Exactly solvable pieces for the mixed-spin (1/2, 1) Heisenberg model on a bond-depleted body-centred cubic lattice, J = (1, 1/2, 1, 1)

Spins 1/2 (A sites) and 1 (B sites) sit on an infinite body-centred cubic lattice with 1/6 of its bonds removed. Its 3D cell has three sites (A1, A2, B), and A2(1,1,0) is A2 shifted by (1,1,0) cells. Each cell's ten bonds form four symmetry classes:
class 1, J₁ = 1: A1–A2, A1–A2(1,1,0) (making chains)
class 2, J₂ = 1/2: A1–B, A2–B(0,0,1) (making three-site paths)
class 3, J₃ = 1: B–B(1,0,0), B–B(0,1,0) (making sheets)
class 4, J₄ = 1: A1–A1(1,0,0), A1–A1(0,1,0), A2–A2(1,0,0), A2–A2(0,1,0) (making sheets)
H = Σ J Sᵢ·Sⱼ counts each bond once, with ħ = 1. Bound the ground-state energy per site, e.

Decimal bounds are rounded outwards (lower ones down, upper ones up). Gaps and percentages come from the printed numbers.

Let cₖ be the mean of ⟨S·S⟩ over class k. The classes have 2/3, 2/3, 2/3 and 4/3 bonds per site, so e = (2/3)c₁ + (1/3)c₂ + (2/3)c₃ + (4/3)c₄. An operator inequality on a small piece, averaged over its symmetry copies, constrains c₁, c₂, c₃ and c₄ in any state. Minimizing e under such constraints gives a lower bound. A piece's sites are numbered as listed, and a sum of spins shares its letter with its quantum number.

Single bonds allow −3/4 ≤ c₁, c₄ ≤ 1/4 for spins 1/2 and 1/2, −1 ≤ c₂ ≤ 1/2 for spins 1/2 and 1 and −2 ≤ c₃ ≤ 1 for spins 1 and 1, so e ≥ −19/6, with the optimum c = (−3/4, −1, −2, −3/4).

Stars.
(a) On the six-arm star {A1, A2, A1(1,0,0), A1(−1,0,0), A1(0,1,0), A1(0,−1,0), A2(1,1,0)}, K = S₂+…+S₇ and T = S₁+K give S₁·K = (1/2)T(T+1) − (1/2)K(K+1) − 3/8, with minimum −2 at (K, T) = (3, 5/2) (next −3/2 at (2, 3/2), then −1 at (1, 1/2)). Its bonds 1–2, 1–7 (class 1) and 1–3, 1–4, 1–5, 1–6 (class 4) give 2c₁ + 4c₄ ≥ −2, which the last optimum's −9/2 violates.
(b) On the six-arm star {B, A1, A2(0,0,−1), B(1,0,0), B(−1,0,0), B(0,1,0), B(0,−1,0)}, K = S₂+…+S₇ and T = S₁+K give S₁·K = (1/2)T(T+1) − (1/2)K(K+1) − 1, with minimum −6 at (K, T) = (5, 4) (next −5 at (4, 3), then −4 at (3, 2)). Its bonds 1–2, 1–3 (class 2) and 1–4, 1–5, 1–6, 1–7 (class 3) give 2c₂ + 4c₃ ≥ −6, which the last optimum's −10 violates.
By (a) and (b), e = (1/3)(2c₁ + 4c₄) + (1/6)(2c₂ + 4c₃) ≥ −2/3 − 1 = −5/3, now at c = (−1/4, −1/2, −5/4, −3/8).

Complete multipartite pieces.
(c) On the square {A1, B(1,0,0), A1(1,0,0), B} (opposite corners first), K = S₁+S₂, L = S₃+S₄ and T = K+L give K·L = (1/2)T(T+1) − (1/2)L(L+1) − (1/2)K(K+1), with minimum −15/4 at (K, L, T) = (3/2, 3/2, 0) (next −11/4 at (3/2, 3/2, 1)). Its bonds 1–4, 2–3 (class 2), 2–4 (class 3) and 1–3 (class 4) give 2c₂ + c₃ + c₄ ≥ −15/4, which the last optimum's −21/8 satisfies.
They gain nothing, as c = (−1/4, −1/2, −5/4, −3/8) still satisfies all 5 inequalities kept for these pieces. The others aren't listed here.

Trial states give upper bounds.
Put A2 and B down and A1 up, reversing with each step along the first, second or third axis. Then 2 of 2, 2 of 2, 2 of 2 and 4 of 4 bonds are antiparallel, so c = (−1/4, −1/2, −1, −1/4) and e ≤ −4/3 < −1.3333.
On each antiparallel bond, with i up and j down, now apply exp(−2iθ SˣᵢSʸⱼ), and write s = sin θ, u = cos θ. These gates commute, and a partner of spin S shortens a site's mean spin by u^(2S). Summing 2S over a site's partners gives m = 8 (A1, A2) and 10 (B). With g = uᵐ⁻¹, a gated bond's ⟨S·S⟩ is multiplied by gᵢgⱼ + s(gᵢ + gⱼ):
  c₁ = −(1/4)u¹⁴ − (1/2)su⁷
  c₂ = −(1/2)u¹⁶ − (1/2)su⁷ − (1/2)su⁹
  c₃ = −u¹⁸ − 2su⁹
  c₄ = −(1/4)u¹⁴ − (1/2)su⁷
At s = 0.11, c ≈ (−0.2823, −0.5584, −1.1045, −0.2823) and e ≤ −1.4870.

Each row keeps the pieces above it, except in the last column. Gaps run from the exact fractions above to the −1.4870 of the gated state, relative to its magnitude.
pieces added | inequalities kept for these pieces (the strongest for each left side) | e ≥ | gap | e ≥ from these and single bonds
single bonds | 8 | −3.1667 | 113% | −3.1667
stars | 22 | −1.6667 | 12% | −1.6667
complete multipartite pieces | 5 | −1.6667 | 12% | −2.1250
The last column also rests on:
  4c₃ ≥ −6, from equal weights on the square {B, B(1,1,0), B(1,0,0), B(0,1,0)} (opposite corners first)
  2c₁ + 4c₄ ≥ −5/2, from equal weights on the complete bipartite graph of 2 + 3 sites {A1, A1(1,1,0), A1(1,0,0), A1(0,1,0), A2(1,1,0)}
  4c₁ + 4c₄ ≥ −3, from equal weights on the complete bipartite graph of 2 + 4 sites {A1, A2(1,0,0), A2, A1(1,0,0), A1(0,−1,0), A2(1,1,0)}
  for complete multipartite pieces, e = (1/6)(2c₂ + c₃ + c₄) + (1/8)(4c₃) + (1/4)(2c₁ + 4c₄) + (1/24)(4c₁ + 4c₄) ≥ −5/8 − 3/4 − 5/8 − 1/8 = −17/8
Of the inequalities kept in all rows together, 21 aren't printed above, as no bound in the table needs them.

So −1.6667 ≤ e ≤ −1.4870. The gated state leaves slack 0.3062 in (a) and 0.4652 in (b). Multiplied by 1/3 and 1/6, that is 57% and 43% of the gap of 0.1797. With e ≤ −1.4870, single bonds and the lettered inequalities force −1.750 ≤ c₃ ≤ −0.730; −0.625 ≤ c₄ ≤ 0.010.

Varying J₄ alone also uses:
  2c₁ + c₂ ≥ −3/2, from equal weights on the three-arm star {A1, A2, A2(1,1,0), B}
  4c₃ ≥ −5, from equal weights on the four-arm star {B, B(1,0,0), B(−1,0,0), B(0,1,0), B(0,−1,0)}
  c₂ + 4c₄ ≥ −2, from equal weights on the five-arm star {A1, A1(1,0,0), A1(−1,0,0), A1(0,1,0), A1(0,−1,0), B}
The bound is then a broken line:
J₄ | optimal c | e ≥
0 to 1 | (−1/2, −1/2, −5/4, −1/4) | −4/3 − (1/3)J₄
1 to 2 | (−1/4, −1/2, −5/4, −3/8) | −7/6 − (1/2)J₄